The spatial extent of sydnone from density matrices under an energy cap

Sydnone, C₂H₂N₂O₂, is the planar ring O–N–NH–CH–C(O), numbered 1 to 5 in that order, with O6 on C5. The ring atoms lie on a circle in the yz plane, with z pointing from its centre to O1 and numbers increasing from +z towards +y, and outside bonds are radial. It has O1–N2 = 1.35, N2–N3 = 1.29, N3–C4 = 1.34, C4–C5 = 1.45, C5–O1 = 1.41, C5–O6 = 1.20, N–H = 1.01 and C–H = 1.09 Å. Ĥ is the Coulomb Hamiltonian of 8 π electrons (36 more are frozen) in 6 orbitals: π₁² π₂² π₃² π₄² of Hartree–Fock (RHF) in cc-pVDZ, and the 2 virtual π combinations closest to the STO-3G space. Its rounded integrals define a finite-basis problem, not the continuum one. Energies are in mEh, with totals counted from E(RHF) = −335.411 Eh. The Fock levels are π₁ −725 (32% on O1), π₂ −573 (38% on N3), π₃ −521 (41% on O6), π₄ −320 (42% on C4), π₅ 133 (35% on N2) and π₆ 311 (52% on C5). Percentages are uncertified weights of orbitals on atoms and, below, of vectors in excitations i → a of the RHF determinant (only the largest are listed).

ψ is the lowest of 105 ¹A′ states (in Cs), and A is the spatial extent, Σr² over the 8 active electrons, about the centre of nuclear charge (in a₀²). Operators are projected on these states. Enclose ⟨A⟩ in ψ by semidefinite programs over the 372 elements of the one- and two-electron density matrices, given the electron number N, the spin S and an upper bound U on the energy. Bounds are rounded outwards. Widths are taken from the printed bounds; other table entries, intermediate steps and diagnostics use unrounded values.

The one-electron matrix of A has the rounded eigenvalues 5.23, 6.51, 7.76, 9.96, 10.2, 16.26. Filling the unrounded ones from either end with 4 pairs gives A₋ = 58.9 ≤ A ≤ A₊ = 88.4. Shell by shell, RHF gives 2×8.035 (π₁) + 2×9.491 (π₂) + 2×11.086 (π₃) + 2×10.546 (π₄) ≈ 78.32. Every state has ⟨O†O⟩ ≥ 0 for O ~ aa (D), a†a† (Q) and a†a (G), and ⟨O†O + OO†⟩ ≥ 0 for aaa (T1) and a†aa (T2). For O ~ a†a that keep its spin and spatial symmetry, the eigenstate ψ also obeys 15 Brillouin equations ⟨[Ĥ, O]⟩ = 0 (B) and, being the lowest, stability, ⟨[O†, [Ĥ, O]]⟩ ≥ 0 (St). So ⟨A⟩ lies between the extremes of A over all density matrices that pass these tests and have ⟨Ĥ⟩ ≤ U; no gap is needed. With U = −62.80, from full CI, verified dual solutions give these intervals, whose widths are in units of 0.642, the distance from RHF's 78.315 to the uncertified true 77.673:
conditions | largest block | seconds | energy ≥ | ⟨A⟩ | width
D and occupations ≤ 2 | 21 | 0.15 | −2771 | [A₋, 88.4] | 46
DQ | 21 | 0.24 | −94 | [74.6, 80.3] | 8.9
DQG | 36 | 0.50 | −66.9 | [76.5, 78.7] | 3.4
DQG + B | 36 | 0.57 | −66.9 | [77.12, 78.04] | 1.4
DQG + T1 + T2 | 216 | 9.8 | −62.842 | [77.56, 77.78] | 0.34
DQG + T1 + T2 + B | 216 | 9.6 | −62.842 | [77.625, 77.719] | 0.15

B removes 58% of the DQG width. It cannot raise the energy bound, since the relaxed set is closed under orbital rotations. T1 and T2 take the distance from that bound to U from 4.1 to 0.042, for which a square-root law predicts a width of 2.2×√(0.042/4.1) ≈ 0.22; it is 0.22. Keeping occupations between 0 and 2, DQG + B gives [77.0, 78.1] without D, [75.7, 78.6] without Q and [75.8, 78.8] without G.

On states of this N and S, with the squares O†O sorted by O's spin, the DQG certificates read, with rounded multipliers, A − 76.5 ⪰ 0.131(U − Ĥ) + squares, whose mean in ψ includes 34% from singlet Q, 31% from singlet G and 16% from triplet G; and 78.7 − A ⪰ 0.124(U − Ĥ) + squares, whose mean in ψ includes 34% from singlet G, 31% from singlet Q and 21% from triplet G. DQG's extreme one-electron density matrices (uncertified) differ most in:
element | of A | at the minimum | in ψ | at the maximum
π₃–π₆ | 2.96 | −0.088 | −0.021 | 0.043
π₃–π₅ | 2.03 | −0.074 | −0.014 | 0.042
π₂–π₆ | 2.1 | −0.063 | −0.023 | 0.013
π₄–π₆ | 1.24 | −0.047 | −0.023 | 0.023
The minimum has |⟨[Ĥ, O]⟩| = 93 for the rotation of π₃ into π₆, and a violated doublet T2 condition, led by a†(π₅) a(π₆) a(π₄). The maximum has |⟨[Ĥ, O]⟩| = 90 for the rotation of π₃ into π₆, and a violated doublet T2 condition, led by a†(π₅) a(π₅) a(π₄).

Looser caps give these intervals, beside the extremes over genuine states under the same cap:
cap U | all ¹A′ states (uncertified) | DQG | DQG + B | DQG + B + St
none | – | [A₋, 88.4] | [61.4, 83.1] | [68.5, 80.5]
0 (RHF) | [73.5, 81.4] | [73.3, 81.5] | [75.1, 79.0] | [75.1, 78.9]
−60.7 (CISD) | [76.9, 78.4] | [76.3, 78.9] | [76.9, 78.2] | [76.9, 78.2]
−62.80 (full CI) | [77.632, 77.714] | [76.5, 78.7] | [77.12, 78.04] | [77.12, 78.04]

Under the RHF cap, DQG + B gives a narrower interval than perfect knowledge of which density matrices belong to states would. With no cap, B and St leave 41% of DQG's interval, and B alone 74%. The RHF value, 78.3154, is first excluded by DQG + B, and DQG + T1 + T2 + B proves that correlation in this space lowers ⟨A⟩ by 0.596 to 0.691 a₀².